Turning an unconverged T2′ solve into a rigorous bound

Example 1: allyl alcohol, in the valence orbitals of 6-31G

Allyl alcohol (C₃H₆O, SMILES C=CCO, with its heavy atoms numbered from the left). Its nuclei are fixed at these points, in Å:
C1 −0.031 −0.509 −1.5
C2 0.034 0.587 −0.767
C3 −0.024 0.626 0.732
O −0.057 −0.63 1.359
H5 0.02 −0.478 −2.574
H6 −0.158 −1.483 −1.056
H7 0.141 1.56 −1.227
H8 0.829 1.221 1.102
H9 −0.941 1.138 1.046
H10 0.693 −1.147 1.043
We keep 24 electrons in 22 localized RHF/6-31G valence orbitals, freeze 8 core electrons and leave out everything beyond the span of the intrinsic atomic orbitals (built on a minimal ANO-RCC basis). Filled in Hartree–Fock: 1 = σ(C1–C2), 2 = π(C1–C2), 3 = σ(C1–H5), 4 = σ(C1–H6), 5 = σ(C2–C3), 6 = σ(C2–H7), 7 = σ(C3–O), 8 = σ(C3–H8), 9 = σ(C3–H9), 10 = sp(O), 11 = p(O), 12 = σ(O–H10). Empty: 13 = σ*(C1–C2), 14 = π*(C1–C2), 15 = σ*(C1–H5), 16 = σ*(C1–H6), 17 = σ*(C2–C3), 18 = σ*(C2–H7), 19 = σ*(C3–O), 20 = σ*(C3–H8), 21 = σ*(C3–H9), 22 = σ*(O–H10).

H is the Hamiltonian in these orbitals, defined by its integrals rounded to doubles, and E₀ is its lowest singlet energy, in this finite basis and not the continuum. Energies are in millihartree, measured from the Hartree–Fock energy, rounded to −191.83988 hartree. Hartree–Fock means the solution that our iterations reach, which need not be the lowest. Bounds are proved, rounding errors included, and other numbers are only computed. The bounds are rounded outwards, and the windows between them come from the printed numbers. A solve can stop short of its optimum, usually by under 0.1 millihartree, so two solves of the same program can differ slightly.

A lower bound L comes from a semidefinite program that writes H − L as a sum of squares, plus terms that vanish at this electron number and spin. The P, Q and G conditions supply the squares O†O in which O is a sum of terms a_p a_q (P), of terms a†_p a†_q (Q), or of terms a†_p a_q and a constant (G). The T2′ condition supplies (C + u)†(C + u) + (C + v)(C + v)†, whose three-body parts cancel. Here C is a sum of cubic terms a†_p a_q a_r, and u and v are sums of single annihilators. We use the doublet part of T2′, in which C has spin ½ and is a sum of terms E_pq a_r, where E_pq = a†_p↑ a_q↑ + a†_p↓ a_q↓. The dual program minimizes the energy over one- and two-electron density matrices that give the vanishing terms a zero mean and no allowed square a negative one. No real state need have these relaxed density matrices.

An upper bound comes from a trial state, for which we try two or more choices of orbitals and starting point, suggested by a rough solve with T2′, and keep the most promising. Apart from the bound, we compute the state's second-order perturbation correction, from a random sample of its terms if there are too many to sum.

A selected-CI trial state of about 500,000 determinants in localized orbitals gives E₀ ≤ −246.6, and second-order perturbation theory would lower its energy by 0.80. P, Q and G give E₀ ≥ −330.4, so the window between the bounds is 83.8 wide.

An iterative solver never satisfies the identity exactly. Any coefficients prove some bound. Subtract the Q, G and T2′ squares and the vanishing terms from H, choosing the latter so that no one-electron part is left. What remains is a constant c plus a sum over pairs of electrons of one two-electron operator K, which in an exact certificate would be the Gram matrix of the P squares. Each pair contributes at least K's lowest eigenvalue λ for its spin. A singlet of N = 24 electrons has N(N + 2)/8 = 78 singlet pairs and 3N(N − 2)/8 = 198 triplet pairs. So E₀ ≥ c + 78 λ(singlet) + 198 λ(triplet). In the tables we round c and each λ down, and work out that bound from them.

We add T2′, and solve with an augmented Lagrangian method that works on the squares' coefficients directly. It penalizes the identity's squared error, its Lagrange multipliers are the density matrices, and each step is one quasi-Newton update. We stop after various numbers of steps. The energy of the density matrices is no bound, as they aren't yet feasible or optimal.
steps | energy of the density matrices | c | λ(singlet) | λ(triplet) | E₀ ≥
20 | −241.5 | −960.81 | −30.3 | −15.9 | −6472.5
45 | −249.7 | −367.65 | −11.3 | −5.05 | −2249.0
75 | −248.6 | −258.72 | −3.17 | −0.917 | −687.6
115 | −248.4 | −251.76 | −1.88 | −0.552 | −507.7
165 | −249.6 | −250.06 | −0.895 | −0.354 | −390.0
225 | −249.4 | −250.70 | −0.464 | −0.248 | −336.0
380 | −249.6 | −249.34 | −0.0429 | −0.0313 | −258.9

Look at step 115, where the eigenvalues cost about 78·1.88 + 198·0.552 = 255.9. That assumes that every pair sits in K's lowest eigenvector. Here are its three lowest for each spin, with their largest components on pairs of orbitals, and the number of pairs that the trial state has in each.
spin | eigenvalue | largest components | pairs in the trial state
singlet | −1.88 | 0.58 (12,11) − 0.51 (11,10) + 0.47 (11,7) | 0.94
singlet | −1.30 | 0.39 (14,3) + 0.37 (3,2) + 0.36 (14,4) | 0.51
singlet | −1.24 | 0.48 (11,7) − 0.40 (12,11) + 0.34 (10,10) | 0.70
triplet | −0.552 | 0.63 (21,11) − 0.30 (14,10) + 0.25 (13,11) | 0.38
triplet | −0.528 | 0.49 (13,11) − 0.38 (15,11) + 0.30 (14,10) | 0.40
triplet | −0.521 | 0.60 (15,2) − 0.56 (16,2) − 0.23 (2,1) | 0.48

One remedy bounds the remainder with P, Q and G in place of P alone. We hold that step's T2′ squares fixed, multiply their sum by a factor θ, and solve the cheaper program for the other squares. Taking θ below 1 leaves a share of H to absorb the error. For an exact certificate it would cost at most (1 − θ) times the gain of T2′ over P, Q and G.
θ | E₀ ≥ | window
1 | −268.1 | 21.5
0.97 | −251.4 | 4.8
0.95 | −252.6 | 6.0
0.9 | −256.0 | 9.4
0.8 | −263.4 | 16.8

Another remedy repairs the identity. From step 115 we stop optimizing the bound, and only minimize the identity's squared error over the coefficients of all the squares.
repair steps | c | λ(singlet) | λ(triplet) | E₀ ≥
2 | −250.90 | −0.761 | −0.245 | −358.8
5 | −249.48 | −0.181 | −0.0314 | −269.9
10 | −249.59 | −0.0102 | −0.0050 | −251.4
20 | −249.62 | −0.0002 | −0.0001 | −249.7
40 | −249.62 | −0.0001 | −0.0001 | −249.7

Such a direct repair can cost the bound more than it needs to. A gradual one first goes on optimizing with the density matrices held fixed, while it raises the penalty on the error in three stages of 40 steps. Here are both, from each stop. From the 30th repair step on we check the bound now and then, until the error is negligible or we reach 300 steps, and give the best.
steps | E₀ ≥, after a direct repair | after a gradual one
20 | −270.0 | −250.7
45 | −251.0 | −249.9
75 | −249.9 | −249.7
115 | −249.7 | −249.6
165 | −249.6 | −249.6
225 | −249.6 | −249.6
380 | −249.5 | −249.5
A converged solve gives E₀ ≥ −249.5, a window of 2.9.

Example 2: methyl vinyl ketone with its H6–C1–C2–C3 dihedral at 80°, in the valence orbitals of 6-31G

The definitions and methods carry over from above, with every symbol now referring to this example.

Methyl vinyl ketone (C₄H₆O, SMILES C=CC(C)=O, with its heavy atoms numbered from the left), turned about its C1–C2 bond so that the dihedral H6–C1–C2–C3 is 80° (from 0°). Its nuclei are fixed at these points, in Å:
C1 −0.466 −0.007 −1.944
C2 −0.472 0.536 −0.733
C3 0.176 −0.134 0.419
C4 0.071 0.627 1.717
O 0.74 −1.199 0.325
H6 −1.168 −0.789 −2.185
H7 0.22 0.298 −2.716
H8 −0.949 1.487 −0.538
H9 0.566 0.08 2.516
H10 0.532 1.606 1.604
H11 −0.977 0.774 1.97
We keep 28 electrons in 26 localized RHF/6-31G valence orbitals, freeze 10 core electrons and leave out everything beyond the span of the intrinsic atomic orbitals (built on a minimal ANO-RCC basis). Filled in Hartree–Fock: 1 = σ(C1–C2), 2 = π(C1–C2), 3 = σ(C1–H6), 4 = σ(C1–H7), 5 = σ(C2–C3), 6 = σ(C2–H8), 7 = σ(C3–C4), 8 = σ(C3–O), 9 = π(C3–O), 10 = σ(C4–H9), 11 = σ(C4–H10), 12 = σ(C4–H11), 13 = sp(O), 14 = p(O). Empty: 15 = σ*(C1–C2), 16 = π*(C1–C2), 17 = σ*(C1–H6), 18 = σ*(C1–H7), 19 = σ*(C2–C3), 20 = σ*(C2–H8), 21 = σ*(C3–C4), 22 = σ*(C3–O), 23 = π*(C3–O), 24 = σ*(C4–H9), 25 = σ*(C4–H10), 26 = σ*(C4–H11).

Energies are in millihartree, measured from the Hartree–Fock energy, rounded to −229.57321 hartree.

A selected-CI trial state of about 500,000 determinants in localized orbitals gives E₀ ≤ −336.5, and second-order perturbation theory would lower its energy by 4.1. P, Q and G give E₀ ≥ −473.0, so the window between the bounds is 136.5 wide.

A singlet of N = 28 electrons has N(N + 2)/8 = 105 singlet pairs and 3N(N − 2)/8 = 273 triplet pairs. So E₀ ≥ c + 105 λ(singlet) + 273 λ(triplet).

We add T2′, and solve with an augmented Lagrangian method that works on the squares' coefficients directly. We stop after various numbers of steps.
steps | energy of the density matrices | c | λ(singlet) | λ(triplet) | E₀ ≥
20 | −324.1 | −1302.43 | −45.3 | −20.8 | −11737.4
45 | −335.4 | −520.99 | −25.9 | −4.68 | −4518.2
75 | −344.0 | −376.37 | −13.6 | −2.24 | −2415.9
115 | −346.4 | −357.97 | −3.85 | −0.793 | −978.8
165 | −344.4 | −350.80 | −1.07 | −0.597 | −626.2
225 | −349.4 | −347.21 | −2.18 | −0.399 | −685.1
380 | −346.2 | −347.13 | −0.642 | −0.789 | −630.0
620 | −346.9 | −346.80 | −0.188 | −0.0337 | −375.8

Look at step 165, where the eigenvalues cost about 105·1.07 + 273·0.597 = 275.3.
spin | eigenvalue | largest components | pairs in the trial state
singlet | −1.07 | 0.40 (16,14) + 0.35 (14,2) − 0.27 (14,9) | 0.60
singlet | −0.895 | 0.51 (13,11) − 0.38 (13,12) + 0.34 (13,4) | 0.95
singlet | −0.868 | 0.32 (14,14) − 0.30 (13,12) − 0.29 (14,1) | 0.90
triplet | −0.597 | 0.90 (26,13) − 0.21 (19,13) − 0.17 (26,8) | 0.068
triplet | −0.494 | 0.91 (25,13) − 0.16 (25,8) − 0.13 (26,8) | 0.080
triplet | −0.354 | 0.76 (23,14) − 0.25 (14,2) − 0.25 (16,14) | 0.45

One remedy bounds the remainder with P, Q and G in place of P alone.
θ | E₀ ≥ | window
1 | −365.5 | 29.0
0.98 | −351.9 | 15.4
0.97 | −352.1 | 15.6
0.9 | −357.9 | 21.4
0.8 | −369.2 | 32.7

Another remedy repairs the identity. From step 165 we stop optimizing the bound, and only minimize the identity's squared error over the coefficients of all the squares.
repair steps | c | λ(singlet) | λ(triplet) | E₀ ≥
2 | −350.99 | −0.699 | −0.257 | −494.6
5 | −349.80 | −0.452 | −0.0978 | −424.0
10 | −347.66 | −0.419 | −0.0482 | −404.9
20 | −347.35 | −0.0639 | −0.0115 | −357.2
40 | −347.37 | −0.0007 | −0.0002 | −347.5
80 | −347.37 | −0.0001 | −0.0001 | −347.5

steps | E₀ ≥, after a direct repair | after a gradual one
20 | −451.3 | −350.6
45 | −381.4 | −348.8
75 | −357.4 | −348.2
115 | −348.9 | −347.7
165 | −347.4 | −347.3
225 | −347.2 | −347.2
380 | −347.0 | −347.0
620 | −347.0 | −347.0
A converged solve gives E₀ ≥ −347.0, a window of 10.5.

Example 3: acrylamide, in STO-3G

The definitions and methods carry over from above, with every symbol now referring to this example.

Acrylamide (C₃H₅NO, SMILES C=CC(N)=O, with its heavy atoms numbered from the left). Its nuclei are fixed at these points, in Å:
C1 0.026 −1.969 0
C2 0.642 −0.797 0
C3 −0.131 0.472 0
N 0.638 1.591 0
O −1.342 0.526 0
H6 −1.052 −2.004 0
H7 0.555 −2.906 0
H8 1.72 −0.716 0
H9 0.184 2.489 0
H10 1.641 1.559 0
We keep 28 electrons in 25 localized RHF/STO-3G orbitals, and freeze 10 core electrons. Filled in Hartree–Fock: 1 = σ(C1–C2), 2 = πz(C1–C2), 3 = σ(C1–H6), 4 = σ(C1–H7), 5 = σ(C2–C3), 6 = σ(C2–H8), 7 = σ(C3–N), 8 = σ(C3–O), 9 = πz(C3–O), 10 = pz(N), 11 = σ(N–H9), 12 = σ(N–H10), 13 = sp(O), 14 = p(O). Empty: 15 = σ*(C1–C2), 16 = πz*(C1–C2), 17 = σ*(C1–H6), 18 = σ*(C1–H7), 19 = σ*(C2–C3), 20 = σ*(C2–H8), 21 = σ*(C3–N), 22 = σ*(C3–O), 23 = πz*(C3–O), 24 = σ*(N–H9), 25 = σ*(N–H10).

Energies are in millihartree, measured from the Hartree–Fock energy, rounded to −242.62944 hartree.

A selected-CI trial state of about 2 million determinants in localized orbitals gives E₀ ≤ −335.8, and second-order perturbation theory would lower its energy by 1.2. P, Q and G give E₀ ≥ −456.4, so the window between the bounds is 120.6 wide.

A singlet of N = 28 electrons has N(N + 2)/8 = 105 singlet pairs and 3N(N − 2)/8 = 273 triplet pairs. So E₀ ≥ c + 105 λ(singlet) + 273 λ(triplet).

We add T2′, and solve with an augmented Lagrangian method that works on the squares' coefficients directly. We stop after various numbers of steps.
steps | energy of the density matrices | c | λ(singlet) | λ(triplet) | E₀ ≥
20 | −323.1 | −1277.25 | −52.0 | −23.8 | −13234.7
45 | −333.2 | −506.79 | −20.5 | −5.65 | −4201.8
75 | −342.6 | −344.35 | −9.31 | −1.29 | −1674.1
115 | −346.7 | −334.92 | −2.14 | −0.823 | −784.3
165 | −341.7 | −339.12 | −1.54 | −0.339 | −593.4
225 | −341.4 | −340.01 | −0.322 | −0.144 | −413.2
380 | −340.8 | −340.90 | −0.0459 | −0.0165 | −350.3

Look at step 115, where the eigenvalues cost about 105·2.14 + 273·0.823 = 449.4.
spin | eigenvalue | largest components | pairs in the trial state
singlet | −2.14 | 0.71 (13,13) + 0.35 (10,9) − 0.27 (9,9) | 0.89
singlet | −1.51 | 0.40 (23,23) + 0.34 (10,9) − 0.29 (23,10) | 0.63
singlet | −1.45 | 0.68 (15,1) − 0.48 (16,2) − 0.14 (13,13) | 0.18
triplet | −0.823 | 0.95 (15,10) − 0.18 (18,10) − 0.10 (15,9) | 0.079
triplet | −0.714 | 0.62 (16,13) − 0.51 (16,8) − 0.26 (23,13) | 0.34
triplet | −0.600 | 0.58 (22,13) − 0.35 (16,10) + 0.30 (18,7) | 0.42

One remedy bounds the remainder with P, Q and G in place of P alone.
θ | E₀ ≥ | window
1 | −364.1 | 28.3
0.995 | −345.7 | 9.9
0.99 | −343.5 | 7.7
0.9 | −350.4 | 14.6
0.8 | −360.9 | 25.1

Another remedy repairs the identity. From step 115 we stop optimizing the bound, and only minimize the identity's squared error over the coefficients of all the squares.
repair steps | c | λ(singlet) | λ(triplet) | E₀ ≥
2 | −344.16 | −0.927 | −0.350 | −537.1
5 | −342.32 | −0.486 | −0.131 | −429.2
10 | −341.25 | −0.0607 | −0.0255 | −354.6
20 | −341.13 | −0.0052 | −0.0022 | −342.3
40 | −341.13 | −0.0001 | −0.0001 | −341.2

steps | E₀ ≥, after a direct repair | after a gradual one
20 | −405.6 | −343.5
45 | −349.1 | −341.7
75 | −341.8 | −341.3
115 | −341.2 | −341.1
165 | −341.0 | −340.9
225 | −340.9 | −340.9
380 | −340.9 | −340.9
A converged solve gives E₀ ≥ −340.9, a window of 5.1.

Example 4: the molecule C₂H₃BFN (SMILES BC1=CN1F) with its H6–B–C2–N dihedral at 150°, in the valence orbitals of 6-31G

The definitions and methods carry over from above, with every symbol now referring to this example.

The molecule C₂H₃BFN (SMILES BC1=CN1F, with its heavy atoms numbered from the left), turned about its B–C2 bond so that the dihedral H6–B–C2–N is 150° (from 134°). Its nuclei are fixed at these points, in Å:
B 0.066 −0.589 −1.987
C2 0.22 0.184 −0.716
C3 0.123 1.194 0.123
N 0.509 −0.008 0.712
F −0.636 −0.628 1.448
H6 −0.655 −0.186 −2.811
H7 0.663 −1.582 −2.119
H8 −0.23 2.153 0.409
We keep 26 electrons in 23 localized RHF/6-31G valence orbitals, freeze 10 core electrons and leave out everything beyond the span of the intrinsic atomic orbitals (built on a minimal ANO-RCC basis). Filled in Hartree–Fock: 1 = σ(B–C2), 2 = σ(B–H6), 3 = σ(B–H7), 4 = σ(C2–C3), 5 = π(C2–C3), 6 = σ(C2–N), 7 = σ(C3–N), 8 = σ(C3–H8), 9 = sp(N), 10 = σ(N–F), 11 = s(F), 12 = p(F), 13 = p′(F). Empty: 14 = p(B), 15 = σ*(B–C2), 16 = σ*(B–H6), 17 = σ*(B–H7), 18 = σ*(C2–C3), 19 = π*(C2–C3), 20 = σ*(C2–N), 21 = σ*(C3–N), 22 = σ*(C3–H8), 23 = σ*(N–F).

Energies are in millihartree, measured from the Hartree–Fock energy, rounded to −255.72809 hartree.

A selected-CI trial state of about 500,000 determinants in localized orbitals gives E₀ ≤ −269.6, and second-order perturbation theory would lower its energy by 1.9. P, Q and G give E₀ ≥ −379.1, so the window between the bounds is 109.5 wide.

A singlet of N = 26 electrons has N(N + 2)/8 = 91 singlet pairs and 3N(N − 2)/8 = 234 triplet pairs. So E₀ ≥ c + 91 λ(singlet) + 234 λ(triplet).

We add T2′, and solve with an augmented Lagrangian method that works on the squares' coefficients directly. We stop after various numbers of steps.
steps | energy of the density matrices | c | λ(singlet) | λ(triplet) | E₀ ≥
20 | −263.7 | −1096.80 | −37.1 | −21.8 | −9574.1
45 | −268.0 | −423.37 | −20.5 | −5.11 | −3484.7
75 | −271.5 | −303.62 | −9.73 | −3.22 | −1942.6
115 | −274.2 | −294.21 | −3.47 | −2.28 | −1143.5
165 | −275.9 | −285.80 | −1.97 | −1.19 | −743.6
225 | −274.9 | −278.12 | −1.09 | −0.636 | −526.2
380 | −275.5 | −275.82 | −0.181 | −0.0427 | −302.3

Look at step 165, where the eigenvalues cost about 91·1.97 + 234·1.19 = 457.7.
spin | eigenvalue | largest components | pairs in the trial state
singlet | −1.97 | 0.48 (13,10) + 0.45 (23,13) + 0.40 (13,12) | 0.74
singlet | −1.64 | 0.63 (11,11) + 0.49 (12,11) + 0.41 (13,13) | 0.95
singlet | −1.42 | 0.50 (13,12) − 0.42 (23,13) + 0.33 (11,11) | 0.75
triplet | −1.19 | 0.50 (12,11) + 0.49 (11,9) + 0.45 (11,10) | 2.89
triplet | −0.834 | 0.55 (12,10) − 0.46 (23,12) − 0.44 (12,9) | 2.15
triplet | −0.534 | 0.51 (13,10) + 0.50 (13,11) + 0.32 (12,10) | 2.77

One remedy bounds the remainder with P, Q and G in place of P alone.
θ | E₀ ≥ | window
1 | −286.9 | 17.3
0.99 | −277.8 | 8.2
0.98 | −277.6 | 8.0
0.97 | −278.1 | 8.5
0.8 | −292.8 | 23.2

Another remedy repairs the identity. From step 165 we stop optimizing the bound, and only minimize the identity's squared error over the coefficients of all the squares.
repair steps | c | λ(singlet) | λ(triplet) | E₀ ≥
2 | −277.46 | −1.000 | −0.516 | −489.3
5 | −278.35 | −0.296 | −0.130 | −335.8
10 | −275.96 | −0.101 | −0.0372 | −293.9
20 | −275.57 | −0.0071 | −0.0031 | −277.0
40 | −275.56 | −0.0001 | −0.0001 | −275.6
80 | −275.56 | −0.0001 | −0.0001 | −275.6

steps | E₀ ≥, after a direct repair | after a gradual one
20 | −343.6 | −277.9
45 | −283.8 | −276.4
75 | −276.8 | −275.9
115 | −275.9 | −275.7
165 | −275.6 | −275.6
225 | −275.5 | −275.5
380 | −275.5 | −275.5
A converged solve gives E₀ ≥ −275.5, a window of 5.9.

Example 5: the molecule CH₃AsO (SMILES C[As]=O) with its C–As bond stretched to 3.80 Å, in 6-31G

The definitions and methods carry over from above, with every symbol now referring to this example.

The molecule CH₃AsO (SMILES C[As]=O), with its C–As bond stretched from 2.00 to 3.80 Å. Its nuclei are fixed at these points, in Å:
C 0.893 3.029 0
As −0.463 −0.521 0
O 0.859 −1.392 0
H4 0.533 3.561 0.878
H5 0.533 3.561 −0.878
H6 1.978 3.016 0
We keep 18 electrons in 35 localized RHF/6-31G orbitals, and freeze 32 core electrons. Filled in Hartree–Fock: 1 = σ(C–As), 2 = σ(C–H4), 3 = σ(C–H5), 4 = σ(C–H6), 5 = s(As), 6 = σ(As–O), 7 = πz(As–O), 8 = sp(O), 9 = p(O). Empty: 10 = σ*(C–As), 11 = σ*(C–H4), 12 = σ*(C–H5), 13 = σ*(C–H6), 14 = σ*(As–O), 15 = πz*(As–O). Outer (empty, and beyond the valence shells): 16–19 = s, px, py, pz on C; 20–28 = s, px, py, pz, dxy, dyz, dz², dxz, dx²−y² on As; 29–32 = s, px, py, pz on O; 33 = s on H4; 34 = s on H5; 35 = s on H6.

Energies are in millihartree, measured from the Hartree–Fock energy, rounded to −2348.04625 hartree.

A selected-CI trial state of about 2 million determinants in natural orbitals gives E₀ ≤ −403.6, and second-order perturbation theory would lower its energy by 3.6. P, Q and G give E₀ ≥ −495.7, so the window between the bounds is 92.1 wide.

A singlet of N = 18 electrons has N(N + 2)/8 = 45 singlet pairs and 3N(N − 2)/8 = 108 triplet pairs. So E₀ ≥ c + 45 λ(singlet) + 108 λ(triplet).

We add T2′, and solve with an augmented Lagrangian method that works on the squares' coefficients directly. We stop after various numbers of steps.
steps | energy of the density matrices | c | λ(singlet) | λ(triplet) | E₀ ≥
20 | −356.7 | −1260.91 | −80.1 | −25.4 | −7608.7
45 | −384.2 | −581.60 | −40.6 | −6.30 | −3089.0
75 | −401.4 | −460.37 | −14.0 | −2.06 | −1312.9
115 | −405.9 | −415.17 | −3.52 | −0.956 | −676.9
165 | −409.0 | −413.78 | −2.82 | −0.808 | −628.0
225 | −408.8 | −409.41 | −1.93 | −0.597 | −560.8
380 | −408.6 | −413.32 | −1.43 | −0.709 | −554.3
620 | −411.7 | −413.25 | −0.326 | −0.104 | −439.2
860 | −411.4 | −414.30 | −2.50 | −0.156 | −543.7

Look at step 165, where the eigenvalues cost about 45·2.82 + 108·0.808 = 214.2.
spin | eigenvalue | largest components | pairs in the trial state
singlet | −2.82 | 0.20 (31,23) − 0.18 (29,19) − 0.15 (33,28) | 0.000
singlet | −2.59 | 0.25 (28,14) − 0.19 (26,21) + 0.15 (24,18) | 0.000
singlet | −2.35 | 0.17 (16,13) + 0.15 (27,16) − 0.14 (16,16) | 0.000
triplet | −0.808 | 0.31 (23,2) + 0.28 (24,4) + 0.27 (28,8) | 0.009
triplet | −0.795 | 0.40 (25,2) + 0.31 (24,3) + 0.25 (27,8) | 0.011
triplet | −0.744 | 0.31 (24,8) + 0.28 (28,3) − 0.27 (24,4) | 0.012

One remedy bounds the remainder with P, Q and G in place of P alone.
θ | E₀ ≥ | window
1 | −429.6 | 26.0
0.995 | −418.8 | 15.2
0.97 | −418.4 | 14.8
0.9 | −421.9 | 18.3
0.8 | −428.7 | 25.1

Another remedy repairs the identity. From step 165 we stop optimizing the bound, and only minimize the identity's squared error over the coefficients of all the squares.
repair steps | c | λ(singlet) | λ(triplet) | E₀ ≥
2 | −414.07 | −1.40 | −0.524 | −533.7
5 | −415.33 | −0.855 | −0.176 | −472.9
10 | −416.18 | −0.570 | −0.140 | −457.0
20 | −415.59 | −0.400 | −0.127 | −447.4
40 | −416.49 | −0.0376 | −0.0105 | −419.4
80 | −416.43 | −0.0001 | −0.0001 | −416.5

steps | E₀ ≥, after a direct repair | after a gradual one
20 | −603.8 | −427.7
45 | −486.5 | −420.6
75 | −440.6 | −417.8
115 | −421.9 | −415.5
165 | −416.5 | −413.9
225 | −415.0 | −413.2
380 | −413.2 | −412.5
620 | −412.4 | −412.2
860 | −412.2 | −412.1
A converged solve gives E₀ ≥ −412.1, a window of 8.5.